A lower bound from an effective Hamiltonian: 7 electrons in 6 orbitals of the radical [CH]=N with its H3–C–N–H4 dihedral at 115°

The radical CH₂N (SMILES [CH]=N), turned about its C–N bond so that the dihedral H3–C–N–H4 is 115° (from 180°). Bond lengths in Å: C–N 1.23. We keep 7 electrons in 6 localized ROHF/6-31G orbitals of the doublet, and freeze the other 8. Filled in the mean field: 1 = σ(C–N), 2 = sp(C) − sp(N), 3 = π(C–N). Half filled: 4 = π*(C–N). Empty: 5 = π*′(C–N), 6 = σ*(C–N).
H = Σ h_pq E_pq + ½ Σ (pq|rs) (E_pq E_rs − δ_qr E_ps), where E_pq = a†_p↑ a_q↑ + a†_p↓ a_q↓. It is defined by these rounded integrals, in millihartree, with h_pq = h_qp and (pq|rs) = (qp|rs) = (rs|pq). Any others are small, and are set to zero.
h11 = −4516, h22 = −3505, h33 = −3369, h44 = −2798, h55 = −3026, h66 = −2903, h12 = −75, h13 = −57, h14 = −109, h15 = −20, h16 = 301, h23 = −33, h24 = −199, h25 = 54, h26 = −71, h34 = 131, h35 = 271, h36 = 49, h45 = −53, h46 = 101, h56 = 41
(11|11) = 801, (11|22) = 559, (11|33) = 566, (11|44) = 469, (11|55) = 549, (11|66) = 715, (22|22) = 597, (22|33) = 483, (22|44) = 426, (22|55) = 462, (22|66) = 531, (33|33) = 509, (33|44) = 418, (33|55) = 492, (33|66) = 538, (44|44) = 483, (44|55) = 457, (44|66) = 487, (55|55) = 543, (55|66) = 556, (66|66) = 699
(12|12) = 73, (13|13) = 77, (14|14) = 24, (15|15) = 33, (16|16) = 143, (23|23) = 34, (24|24) = 101, (25|25) = 39, (26|26) = 40, (34|34) = 39, (35|35) = 127, (36|36) = 32, (45|45) = 30, (46|46) = 35, (56|56) = 43
(11|12) = 44, (11|13) = 24, (11|14) = 40, (11|16) = −78, (11|24) = 45, (11|25) = −11, (11|26) = 34, (11|34) = −31, (11|35) = −51, (11|36) = −9, (11|45) = 11, (11|46) = −20, (11|56) = −14, (22|12) = −31, (22|13) = 7, (22|14) = −11, (22|15) = 16, (22|16) = −70, (22|23) = 17, (22|24) = 95, (22|25) = −28, (22|26) = −8, (22|34) = −36, (22|35) = −91, (22|36) = −18, (22|45) = 10, (22|46) = −31, (33|12) = 9, (33|14) = 16, (33|15) = 6, (33|16) = −48, (33|23) = 8, (33|24) = 32, (33|25) = −18, (33|26) = 10, (33|34) = −24, (33|35) = −51, (33|36) = −7, (33|45) = 23, (33|46) = −15, (33|56) = −5, (44|12) = 31, (44|13) = 8, (44|16) = 18, (44|23) = −18, (44|24) = −40, (44|25) = 14, (44|26) = 26, (44|34) = 25, (44|35) = 28, (44|36) = 6, (44|45) = −8, (44|46) = 3, (55|12) = 24, (55|14) = 15, (55|16) = 3, (55|23) = 6, (55|24) = −9, (55|25) = −3, (55|26) = 26, (55|35) = 15, (55|56) = −11, (66|12) = 48, (66|13) = 23, (66|14) = 34, (66|16) = −42, (66|24) = 18, (66|26) = 28, (66|34) = −12, (66|35) = −20, (66|36) = −3, (66|45) = 4, (66|46) = −11, (66|56) = −7
(12|14) = 15, (12|15) = −4, (12|16) = 33, (12|23) = −8, (12|24) = −52, (12|25) = 18, (12|26) = 13, (12|34) = 16, (12|35) = 40, (12|36) = 6, (12|45) = −7, (12|46) = −16, (12|56) = 6, (13|14) = −11, (13|15) = −15, (13|16) = −3, (13|23) = −11, (13|24) = 10, (13|25) = 31, (13|26) = 4, (13|34) = −6, (13|35) = 4, (13|36) = −8, (13|45) = −8, (13|46) = 15, (13|56) = 43, (14|16) = −4, (14|23) = 6, (14|24) = −4, (14|25) = −4, (14|26) = −8, (14|36) = 10, (14|56) = −11, (15|16) = −13, (15|23) = 20, (15|24) = 3, (15|25) = −8, (15|34) = −7, (15|35) = −20, (15|36) = 23, (15|45) = −5, (15|46) = −11, (15|56) = 3, (16|23) = −9, (16|24) = −69, (16|25) = 20, (16|26) = 33, (16|34) = 42, (16|35) = 97, (16|36) = 17, (16|45) = −21, (16|46) = 26, (23|24) = 10, (23|25) = −19, (23|26) = −10, (23|34) = −7, (23|35) = −23, (23|36) = 7, (23|45) = −10, (23|46) = −5, (23|56) = 3, (24|25) = −20, (24|26) = −31, (24|34) = −42, (24|35) = −77, (24|36) = −15, (24|45) = 19, (24|46) = −9, (25|26) = 10, (25|34) = −3, (25|35) = 26, (25|36) = 6, (25|45) = −13, (25|46) = 5, (25|56) = 19, (26|34) = 11, (26|35) = 32, (26|36) = 5, (26|45) = −7, (26|46) = 7, (34|35) = 52, (34|36) = 4, (34|46) = 13, (34|56) = −3, (35|36) = 13, (35|45) = −17, (35|46) = 25, (35|56) = −3, (36|45) = −6, (36|46) = 4, (45|46) = −4, (45|56) = −7

The aim is a lower bound on the lowest doublet level from a small matrix. The search is for the few configurations that have to be treated exactly. The exact low levels and their states were computed first, by diagonalization. No proof relies on them, but they were used to pose the problem, and help to choose where to start, which bounds to try or keep and when to stop. A ket such as |22udu0⟩ is the normalized, spin-adapted configuration with those occupations n1, n2, …, where u and d are single electrons that raise and lower the running spin by ½ (Condon–Shortley phases, creators in orbital order). Numbers are shown rounded, so 0.00 need not be exactly zero, and bounds are rounded outwards. Any number whose inputs aren't all shown comes from unrounded values, and a list of the lowest or largest may stop within a tie.

Setting up
E₁ ≤ E₂ ≤ … are the levels of H on the 210 doublet configurations of 7 electrons.
Measure energies from ⟨222u00|H|222u00⟩ = −15145. The mean field of |222u00⟩, F_pq = h_pq + Σ_r n_r [(pq|rr) − ½(pr|rq)], has F11 = −1158, F22 = −555.5, F33 = −474.5, F44 = −94.5, F55 = 223, F66 = 919.5, F24 = 22 and F34 = −13.5, with the rest at most 5 in size.
The lowest diagonal energies:
  |222u00⟩ at 0
  ⟨2220u0|H|2220u0⟩ = F55 − F44 + ½(44|44) − (44|55) + ½(45|45) = 223 + 94.5 + ½·483 − 457 + ½·30 = 117 (π* → π*′)
  ⟨22u200|H|22u200⟩ = F44 − F33 + ½(44|44) − (33|44) + ½(34|34) = −94.5 + 474.5 + ½·483 − 418 + ½·39 = 223 (π → π*)
  ⟨2u2200|H|2u2200⟩ = F44 − F22 + ½(44|44) − (22|44) + ½(24|24) = −94.5 + 555.5 + ½·483 − 426 + ½·101 = 327
  |22udu0⟩ at 327.5, |2u2ud0⟩ at 354.5

Round 1
Gershgorin's theorem, with positive weights w, comes from a square (w_g c_f ± w_f c_g)² in the amplitudes of each two coupled configurations. Outside a chosen model space, it puts H above the diagonal matrix G_f = H_ff − R_f/w_f, with R_f = Σ |H_fg| w_g over the others outside. If the model space has m configurations, then by min-max level m + 1 is at least the lowest row G_f.
Take |222u00⟩ as the model space. To reach a target t, start at w = 1 and keep raising each weight to the first whole number above R_f/(H_ff − t).
Take the target t = 0.2 H_ff − 1050, the best for the fold below of ten that were tried, each raised by bisection as far as limited weights allow. 59 rows fall short, the worst needing 2498/1312 = 1.9 for |2u2200⟩, 2790/1440 = 1.9 for |2u2du0⟩ and 3358/1700 = 2.0 for |2uu2d0⟩. The weights settle at 38 for |2uu2d0⟩; 36 for |2u2200⟩; 34 for |2u2du0⟩; 33 for |2uud20⟩ and |2u0220⟩; 32 for |22uud0⟩; 4 to 30 for 203 more. For example:
  |2uu2d0⟩: 812 − (224.1·33 to |2u0220⟩ + 120·36 to |2u2200⟩ + 51918 to 107 others)/38 = −863
Let i and j run over a model space, and on the span of the other configurations let H be at least a diagonal matrix with entries b_f > e. Completing the square in their amplitudes folds them into the effective Hamiltonian M_ij = H_ij − Σ_f H_if H_fj/(b_f − e) (Löwdin's partitioning). As H − e has no more negative eigenvalues than M − e, and M falls as e rises, level k is at least the lesser of e and M's k-th eigenvalue.
Fold into |222u00⟩, with b_f = 0.2 H_ff − 1050 and e = −1030. This e is a round value near the best one, which was found numerically. The largest terms:
  |220u20⟩: coupling 127; H_ff = 733, b_f − e = 127
  |2uu2d0⟩: coupling 91; H_ff = 812, b_f − e = 142
  |u2duud⟩: coupling −104; H_ff = 1889, b_f − e = 358
  |022u02⟩: coupling 143; H_ff = 3081, b_f − e = 596
Then:
  M11 = 0 − 127²/127 − 91²/142 − 143²/596 − … = −490.0
So E₁ ≥ −1030.
A configuration with the coupling v to M's eigenvector costs the bound v²/(b_f − e), against a second-order estimate of v²/(H_ff − e). Moving it into the model space should save about the difference, but moving in a low configuration may instead raise every b_f.
Candidates:
  |220u20⟩: H_ff = 733, v = 127, cost 127, estimate 9.1
  |2u2200⟩: H_ff = 327, v = −2, cost 0.088, estimate 0.003
  |2uu2d0⟩: H_ff = 812, v = 91, cost 58, estimate 4.5
  |022u02⟩: H_ff = 3081, v = 143, cost 34, estimate 5.0
Moving in each pair, with a new scan of the targets for each:
  |220u20⟩ and |2u2200⟩, with t = 0.2 H_ff − 980: E₁ ≥ −963
  |220u20⟩ and |2uu2d0⟩, with t = 0.2 H_ff − 960: E₁ ≥ −940
  |220u20⟩ and |022u02⟩, with t = 0.2 H_ff − 1020: E₁ ≥ −999
  |2u2200⟩ and |2uu2d0⟩, with t = 0.2 H_ff − 950: E₁ ≥ −928
  |2u2200⟩ and |022u02⟩, with t = 0.2 H_ff − 1000: E₁ ≥ −978
  |2uu2d0⟩ and |022u02⟩, with t = 0.2 H_ff − 980: E₁ ≥ −957

Round 2
Take |222u00⟩, |2u2200⟩ and |2uu2d0⟩ as the model space.
Take the target t = 0.2 H_ff − 950. 63 rows fall short, the worst needing 2284/1212 = 1.9 for |22udu0⟩, 2358/1275 = 1.8 for |22uud0⟩ and 2772/1340 = 2.1 for |2u2du0⟩. The weights settle at 37 for |2u2du0⟩; 33 for |2uud20⟩; 32 for |2220u0⟩; 31 for |22udu0⟩ and |22uud0⟩; 30 for |2022u0⟩; 29 for |2udu20⟩; 4 to 28 for 200 more. For example:
  |2u2du0⟩: 487.5 − (135·30 to |2022u0⟩ + 107·28 to |20u220⟩ + 41897 to 100 others)/37 = −835
Fold into |222u00⟩, |2u2200⟩ and |2uu2d0⟩, with b_f = 0.2 H_ff − 950 and e = −928. The largest terms:
  |2220u0⟩: couplings 3, −19, 0; H_ff = 117, b_f − e = 1.4
  |220u20⟩: couplings 127, 0, 94; H_ff = 733, b_f − e = 125
  |2u2ud0⟩: couplings −11, −43, −70.5; H_ff = 354.5, b_f − e = 49
  |2ud2u0⟩: couplings −57, −96, −76; H_ff = 714, b_f − e = 121
  |2u0220⟩: couplings 0, 127, 224; H_ff = 1194, b_f − e = 217
Then:
  M11 = 0 − 127²/125 − 143²/594 − 104²/356 − … = −441.0
  M22 = 327 − 19²/1.4 − 82²/59 − 62²/43.5 − … = −614.7
  M33 = 812 − 224²/217 − 70.5²/49 − 94²/125 − … = −88.9
  M23 = 120.0 − 127·224/217 − 43·70.5/49 − 96·76/121 + … = −362.2
  M13 = 90.6 − 127·94/125 − 57·76/121 − 75·102.5/364 + … = −200.7
M's lower triangle:
  |222u00⟩: −440.98
  |2u2200⟩: −43.72, −614.7
  |2uu2d0⟩: −200.7, −362.2, −88.9
Its eigenvalues are −844.3, −440.8 and 140.6. So E₁ ≥ −928.
The eigenvector for E₁ is (0.33, 0.82, 0.48). Candidates:
  |2220u0⟩: H_ff = 117, v = −14.5, cost 151, estimate 0.20
  |2u2du0⟩: H_ff = 487.5, v = 10.84, cost 1.6, estimate 0.083
  |2ud2u0⟩: H_ff = 714, v = −133, cost 147, estimate 11
  |2u0220⟩: H_ff = 1194, v = 211, cost 205, estimate 21
Moving in each pair, with a new scan of the targets for each:
  |2220u0⟩ and |2u2du0⟩, with t = 0.2 H_ff − 860: E₁ ≥ −832
  |2220u0⟩ and |2ud2u0⟩, with t = 0.2 H_ff − 880: E₁ ≥ −843
  |2220u0⟩ and |2u0220⟩, with t = 0.2 H_ff − 880: E₁ ≥ −856
  |2u2du0⟩ and |2ud2u0⟩, with t = 0.2 H_ff − 860: E₁ ≥ −847
  |2u2du0⟩ and |2u0220⟩, with t = 0.2 H_ff − 850: E₁ ≥ −833
  |2ud2u0⟩ and |2u0220⟩, with t = 0.2 H_ff − 880: E₁ ≥ −861

Round 3
Take |222u00⟩, |2u2200⟩, |2uu2d0⟩, |2220u0⟩ and |2u2du0⟩ as the model space.
Take the target t = 0.2 H_ff − 860. 68 rows fall short, the worst needing 2209/1122 = 2.0 for |22udu0⟩, 2314/1185 = 2.0 for |22uud0⟩ and 2838/1553 = 1.8 for |2uud20⟩. The weights settle at 37 for |22uud0⟩; 35 for |22udu0⟩ and |2uud20⟩; 33 for |2u2ud0⟩; 32 for |2u0220⟩; 31 for |2udu20⟩; 5 to 30 for 199 more. For example:
  |22uud0⟩: 406.5 − (94·32 to |2u0220⟩ + 84·35 to |22udu0⟩ + 37612 to 98 others)/37 = −771
Fold into |222u00⟩, |2u2200⟩, |2uu2d0⟩, |2220u0⟩ and |2u2du0⟩, with b_f = 0.2 H_ff − 860 and e = −832. The largest terms:
  |22udu0⟩: couplings 1.4, −62, −11, −25, −51; H_ff = 327.5, b_f − e = 37.5
  |22u020⟩: couplings 17, 0, 23, 15, 102; H_ff = 457, b_f − e = 63
  |220u20⟩: couplings 127, 0, 94, −52, −16; H_ff = 733, b_f − e = 119
  |2ud2u0⟩: couplings −57, −96, −76, 59, −33.5; H_ff = 714, b_f − e = 115
  |2u0220⟩: couplings 0, 127, 224, 0, 37; H_ff = 1194, b_f − e = 211
  |2022u0⟩: couplings 20, 32, 32, 101, −135; H_ff = 884, b_f − e = 149
Then:
  M11 = 0 − 127²/119 − 143²/588 − 104²/350 − … = −444.2
  M22 = 327 − 82²/53 − 62²/37.5 − 96²/115 − … = −401.4
  M33 = 812 − 224²/211 − 70.5²/43 − 94²/119 − … = −124.5
  M44 = 117 − 101²/149 − 91²/145 − 143²/607 − … = −330.8
  M23 = 120.0 − 127·224/211 − 43·70.5/43 − 96·76/115 + … = −388.4
M's lower triangle:
  |222u00⟩: −444.2
  |2u2200⟩: −89.1, −401.4
  |2uu2d0⟩: −209.8, −388.4, −124.5
  |2220u0⟩: 86.9, 24.0, 100.4, −330.8
  |2u2du0⟩: 40.8, −86.0, −9.1, 184.4, −315.0
Its eigenvalues are −831.4, −476.0, −382.2, −112.2 and 185.8. So E₁ ≥ −832.

A trial state for E₁
Let ψ be the normalized lowest state in a trial space of selected configurations, with the mean μ (an upper bound), the residual r = (H − μ)ψ and the variance σ² = |r|². Select |222u00⟩, |2u2200⟩, |2uu2d0⟩, |2220u0⟩ and |2u2du0⟩. Then μ = −11.39 and σ² = 97900. Here ψ = 0.99|222u00⟩ − 0.12|2uu2d0⟩ + 0.05|2u2200⟩ − 0.04|2u2du0⟩ + ….

Result
So E₁ lies in [−832, −11.3], a window of 820.7. Diagonalization gives E₁ = −69.1 and E₂ = 35 (computed).

A second case: 7 electrons in a quartet, with the same Hamiltonian

The aim is a lower bound on the lowest quartet level from a small matrix. The search is for the few configurations that have to be treated exactly. Again the exact levels and states were used to pose the problem, and help to choose where to start, which bounds to try or keep and when to stop.

Setting up
E₁ ≤ E₂ ≤ … are the levels of H on the 84 quartet configurations of 7 electrons.
Measure energies from ⟨22uuu0|H|22uuu0⟩ = −14974. The mean field of |22uuu0⟩ has F11 = −1153, F22 = −579, F33 = −300.5, F44 = −51, F55 = 66, F66 = 932, F12 = 13.5, F16 = 45.5, F23 = −16, F24 = −16, F26 = 9.5, F35 = 31 and F46 = 22, with the rest at most 7 in size.
The lowest diagonal energies:
  |22uuu0⟩ at 0
  ⟨2u2uu0|H|2u2uu0⟩ = F33 − F22 + ½(33|33) − (22|33) + ½(23|23) − ½(24|24) − ½(25|25) + ½(34|34) + ½(35|35) = −300.5 + 579 + ½·509 − 483 + ½·34 − ½·101 − ½·39 + ½·39 + ½·127 = 80
  ⟨2uu2u0|H|2uu2u0⟩ = F44 − F22 + ½(44|44) − (22|44) − ½(23|23) + ½(24|24) − ½(25|25) + ½(34|34) + ½(45|45) = −51 + 579 + ½·483 − 426 − ½·34 + ½·101 − ½·39 + ½·39 + ½·30 = 392
  ⟨2uuu20|H|2uuu20⟩ = F55 − F22 + ½(55|55) − (22|55) − ½(23|23) − ½(24|24) + ½(25|25) + ½(35|35) + ½(45|45) = 66 + 579 + ½·543 − 462 − ½·34 − ½·101 + ½·39 + ½·127 + ½·30 = 485

Round 1
Take |22uuu0⟩ as the model space.
Take the target t = 0.2 H_ff − 260, the best for the fold below of ten that were tried, each raised by bisection as far as limited weights allow. 20 rows fall short, the worst needing 1364/324 = 4.2 for |2u2uu0⟩, 1465/574 = 2.6 for |2uu2u0⟩ and 1444/648 = 2.2 for |2uuu20⟩. The weights settle at 37 for |2u2uu0⟩; 21 for |2uu2u0⟩ and |2uuu20⟩; 12 for |u22uu0⟩; 11 for |2uuduu⟩; 3 to 10 for 78 more. For example:
  |2u2uu0⟩: 80 − (85·21 to |2uuu20⟩ + 45·21 to |2uu2u0⟩ + 9113 to 54 others)/37 = −240
Fold into |22uuu0⟩, with b_f = 0.2 H_ff − 260 and e = −248. This e is a round value near the best one, which was found numerically. The largest terms:
  |2u2uu0⟩: coupling 20; H_ff = 80, b_f − e = 4
  |2uu2u0⟩: coupling −46; H_ff = 392, b_f − e = 66
  |uuu2ud⟩: coupling 68; H_ff = 1959.5, b_f − e = 380
  |02uuu2⟩: coupling 143; H_ff = 3096, b_f − e = 607
Then:
  M11 = 0 − 20²/4 − 143²/607 − 46²/66 − … = −241.6
So E₁ ≥ −248.
Candidates:
  |2u2uu0⟩: H_ff = 80, v = 20, cost 100, estimate 1.2
  |2uu2u0⟩: H_ff = 392, v = −46, cost 32, estimate 3.3
  |2uuu20⟩: H_ff = 485, v = −1, cost 0.012, estimate 0.001
Moving in each one, with a new scan of the targets for each:
  |2u2uu0⟩, with t = 0.2 H_ff − 130: E₁ ≥ −153
  |2uu2u0⟩, with t = 0.2 H_ff − 220: E₁ ≥ −215
  |2uuu20⟩, with t = 0.2 H_ff − 210: E₁ ≥ −212

Round 2
Take |22uuu0⟩ and |2u2uu0⟩ as the model space.
Take the target t = 0.2 H_ff − 130. 25 rows fall short, the worst needing 1420/444 = 3.2 for |2uu2u0⟩, 1359/518 = 2.6 for |2uuu20⟩ and 1153/637 = 1.8 for |u22uu0⟩. The weights settle at 36 for |2uu2u0⟩; 29 for |2uuu20⟩; 20 for |2u2u0u⟩; 19 for |u22uu0⟩ and |2uuduu⟩; 18 for |2uduuu⟩; 5 to 17 for 76 more. For example:
  |2uu2u0⟩: 392 − (161·11 to |uuu2ud⟩ + 57·19 to |2uuduu⟩ + 12739 to 53 others)/36 = −41
Fold into |22uuu0⟩ and |2u2uu0⟩, with b_f = 0.2 H_ff − 130 and e = −153. The largest terms:
  |2uu2u0⟩: couplings −46, −45; H_ff = 392, b_f − e = 101
  |2uuu20⟩: couplings −1, 85; H_ff = 485, b_f − e = 120
  |uu2uud⟩: couplings −15, −96; H_ff = 1658, b_f − e = 355
  |02uuu2⟩: couplings 143, 0; H_ff = 3096, b_f − e = 642
  |0u2uu2⟩: couplings 0, 143; H_ff = 3188, b_f − e = 661
Then:
  M11 = 0 − 143²/642 − 46²/101 − 68²/415 − … = −120.8
  M22 = 80 − 85²/120 − 143²/661 − 96²/355 − … = −149.1
  M12 = 20 − 46·45/101 − 68·36/415 + 22·83/431 + … = −9.7
M's lower triangle:
  |22uuu0⟩: −120.8
  |2u2uu0⟩: −9.7, −149.1
Its eigenvalues are −152.1 and −117.8. So E₁ ≥ −153.
The eigenvector for E₁ is (0.29, 0.96). Candidates:
  |2uu2u0⟩: H_ff = 392, v = −56.6, cost 32, estimate 5.9
  |2uuu20⟩: H_ff = 485, v = 81, cost 55, estimate 10
  |0u2uu2⟩: H_ff = 3188, v = 137, cost 28, estimate 5.6
Moving in each pair, with a new scan of the targets for each:
  |2uu2u0⟩ and |2uuu20⟩, with t = 0.4 H_ff − 300: E₁ ≥ −85
  |2uu2u0⟩ and |0u2uu2⟩, with t = 0.2 H_ff − 60: E₁ ≥ −104
  |2uuu20⟩ and |0u2uu2⟩, with t = 0.2 H_ff − 80: E₁ ≥ −117

Round 3
Take |22uuu0⟩, |2u2uu0⟩, |2uu2u0⟩ and |2uuu20⟩ as the model space.
Take the target t = 0.4 H_ff − 300. 32 rows fall short, the worst needing 1138/680 = 1.7 for |u22uu0⟩, 1168/723 = 1.6 for |2u2u0u⟩ and 1512/957 = 1.6 for |2uduuu⟩. The weights settle at 40 for |2u2u0u⟩; 38 for |2uduuu⟩; 37 for |2uuduu⟩; 35 for |u22uu0⟩; 34 for |2uu20u⟩, |2uuudu⟩ and |202uuu⟩; 9 to 33 for 73 more. For example:
  |2u2u0u⟩: 705 − (127·31 to |2u0u2u⟩ + 62·38 to |2uduuu⟩ + 22155 to 49 others)/40 = −6
Fold into |22uuu0⟩, |2u2uu0⟩, |2uu2u0⟩ and |2uuu20⟩, with b_f = 0.4 H_ff − 300 and e = −85. The largest terms:
  |uu2uud⟩: couplings −15, −96, 30, −60; H_ff = 1658, b_f − e = 448
  |uuu2ud⟩: couplings 68, 36, −161, −11; H_ff = 1959.5, b_f − e = 569
  |udu2uu⟩: couplings 54, 30, −87, −15; H_ff = 1966, b_f − e = 571
  |uuuu2d⟩: couplings 22, −83, −11, −141; H_ff = 2040.5, b_f − e = 601
  |02uuu2⟩: couplings 143, 0, 0, 0; H_ff = 3096, b_f − e = 1023
  |0u2uu2⟩: couplings 0, 143, 0, 0; H_ff = 3188, b_f − e = 1060
Then:
  M11 = 0 − 143²/1023 − 68²/569 − 43²/250 − … = −79.1
  M22 = 80 − 96²/448 − 143²/1060 − 22²/39 − … = −49.2
  M33 = 392 − 161²/569 − 143²/1199 − 57²/237 − … = 223.8
  M44 = 485 − 141²/601 − 143²/1228 − 65²/392 − … = 327.3
  M24 = 85 − 83·141/601 − 96·60/448 − 69·76/618 + … = −0.3
M's lower triangle:
  |22uuu0⟩: −79.1
  |2u2uu0⟩: 12.5, −49.2
  |2uu2u0⟩: 5.8, 1.6, 223.8
  |2uuu20⟩: 15.5, −0.3, −2.0, 327.3
Its eigenvalues are −84.2, −44.8, 223.9 and 327.9. So E₁ ≥ −85.

A trial state for E₁
Select |22uuu0⟩, |2u2uu0⟩, |2uu2u0⟩ and |2uuu20⟩. Then μ = −8.5 and σ² = 40300. Here ψ = 0.97|22uuu0⟩ − 0.21|2u2uu0⟩ + 0.09|2uu2u0⟩ + 0.04|2uuu20⟩.

Result
So E₁ lies in [−85, −8.5], a window of 76.5. Diagonalization gives E₁ = −26.8 and E₂ = 39 (computed).